Rydberg blockade on a 9×6 array, at detuning Δ = 6

54 atoms sit on a square grid of spacing 1:
  1  2  3  4  5  6
  7  8  9 10 11 12
 13 14 15 16 17 18
 19 20 21 22 23 24
 25 26 27 28 29 30
 31 32 33 34 35 36
 37 38 39 40 41 42
 43 44 45 46 47 48
 49 50 51 52 53 54
A radius of 1.2 blockades 93 pairs. No such pair may be doubly excited. In units of half the Rabi frequency, H = −Σ σˣᵢ − Δk on the allowed configurations, where k counts excited atoms and Δ = 6. Bound the lowest energy E₀.

Bounds, including those on Hψ/ψ, ⟨k⟩ and the cliques' levels, are rounded outwards (lower ones down, upper ones up). Widths come from the printed bounds.

Keeping the blockade only inside the cliques {1,7}, {2,3}, {4,10}, {5,6}, {8,9}, {11,12}, {13,19}, {14,15}, {16,22}, {17,23}, {18,24}, {20,21}, {25,26}, {27,28}, {29,35}, {30,36}, {31,37}, {32,33}, {34,40}, {38,44}, {39,45}, {41,42}, {43,49}, {46,47}, {48,54}, {50,51}, {52,53} enlarges the space, which can only lower the energy. Each clique is then a superatom whose drive grows as √size, with lowest level −(6 + √(36 + 4×2))/2 > −6.317, so E₀ ≥ −27×6.317 = −170.559. Keeping it inside the larger parts {1…18}, {19…36} and {37…54}, with 2999, 2999 and 2999 states, certified diagonalization gives E₀ ≥ −55.461 − 55.461 − 55.461 = −166.383.

Off-diagonal elements are ≤ 0, so E₀ ≥ min Hψ/ψ for any ψ > 0 (Barta). The N(k) configurations with k excitations leave at most F(k) atoms free to be excited. Take ψ = 3.1ᵏ. Then Hψ/ψ (last column) is lowest for an excited set that leaves the most free:
k | N | F | −k/3.1 − 6k − 3.1F ≥
0 | 1 | 54 | −167.4
1 | 54 | 51 | −164.43
2 | 1338 | 48 | −161.45
3 | 20,206 | 46 | −161.57
4 | 208,392 | 44 | −161.7
5 | 1,559,038 | 41 | −158.72
6 | 8,774,380 | 39 | −158.84
7 | 38,035,756 | 37 | −158.96
8 | 129,022,058 | 35 | −159.09
9 | 346,212,726 | 33 | −159.21
10 | 740,401,532 | 31 | −159.33
11 | 1,268,388,232 | 29 | −159.45
12 | 1,746,659,854 | 27 | −159.58
13 | 1,938,151,574 | 25 | −159.7
14 | 1,736,172,580 | 23 | −159.82
15 | 1,257,678,274 | 21 | −159.94
16 | 738,235,180 | 19 | −160.07
17 | 352,095,502 | 17 | −160.19
18 | 136,973,466 | 15 | −160.31
19 | 43,688,320 | 13 | −160.43
20 | 11,497,498 | 11 | −160.56
21 | 2,513,370 | 10 | −163.78
22 | 458,640 | 8 | −163.9
23 | 69,794 | 6 | −164.02
24 | 8724 | 4 | −164.15
25 | 854 | 3 | −167.37
26 | 58 | 1 | −167.49
27 | 2 | 0 | −170.71
So this ψ gives E₀ ≥ −170.71. From above, ψ = 7.1ᵏ weights the rows by N×50.41ᵏ, mostly k = 24 (1.9%), k = 25 (9.4%), k = 26 (32.3%) and k = 27 (56.1%). The unrounded weights give ⟨k⟩ ≥ 26.417, so E₀ ≤ −(6 + 2/7.1)⟨k⟩ ≤ −165.94.

Now let ψ be any function of k. Barta gives E₀ ≥ −167.53 if every ratio r(k) = ψ(k+1)/ψ(k) has F(k)r(k) ≤ 167.53 − 6k − k/r(k−1). Rounding each down:
  r(0) = 167.53/54 → 3.102
  r(1) = (167.53 − 6 − 1/3.102)/51 → 3.16
  r(2) = (167.53 − 12 − 2/3.16)/48 → 3.227
  r(3) = (167.53 − 18 − 3/3.227)/46 → 3.23
  then 3.233, 3.316, 3.326, 3.335, 3.346, 3.358, 3.372, 3.388, 3.406, 3.428, 3.454, 3.485, 3.523, 3.57, 3.632, 3.715, 3.831, 3.604, 3.678, 3.879, 4.335, 3.92, 4.897
and finally 167.53 − 162 − 27/4.897 ≈ 0.016 ≥ 0. This is a tridiagonal eigenproblem with squared off-diagonals (k+1)F(k) = 54, 102, 144, 184, 220, 246, 273, 296, 315, 330, 341, 348, 351, 350, 345, 336, 323, 306, 285, 260, 231, 220, 184, 144, 100, 78, 27. Rayleigh's upper bound replaces F(k) by its mean (k+1)N(k+1)/N(k), giving 54, 99.1, 136, 165, 187, 203, 212, 217, 217, 214, 207, 198, 188, 176, 163, 150, 138, 126, 115, 105, 96.4, 88.3, 80.5, 72.0, 61.2, 45.9, 25.1.

Barta's and Rayleigh's bounds, each optimized separately, with parameters counted after symmetry and widths relative to the 3.95 that driving provably gains below −162:
  ψ(k), from the two tridiagonal eigenvalues (27 parameters): [−167.53, −165.95], 40%
The larger parts do better from below, and narrow that to [−166.383, −165.95], 11%.

Elsewhere ψ(k) gives [−11.76, −11.07] at Δ = −4, [−36.07, −28.12] at Δ = 0, [−70.48, −62.96] at Δ = 2 and [−541.39, −541.25] at Δ = 20. For large Δ the ends approach −27Δ − 27/Δ and −27Δ − 25.1/Δ.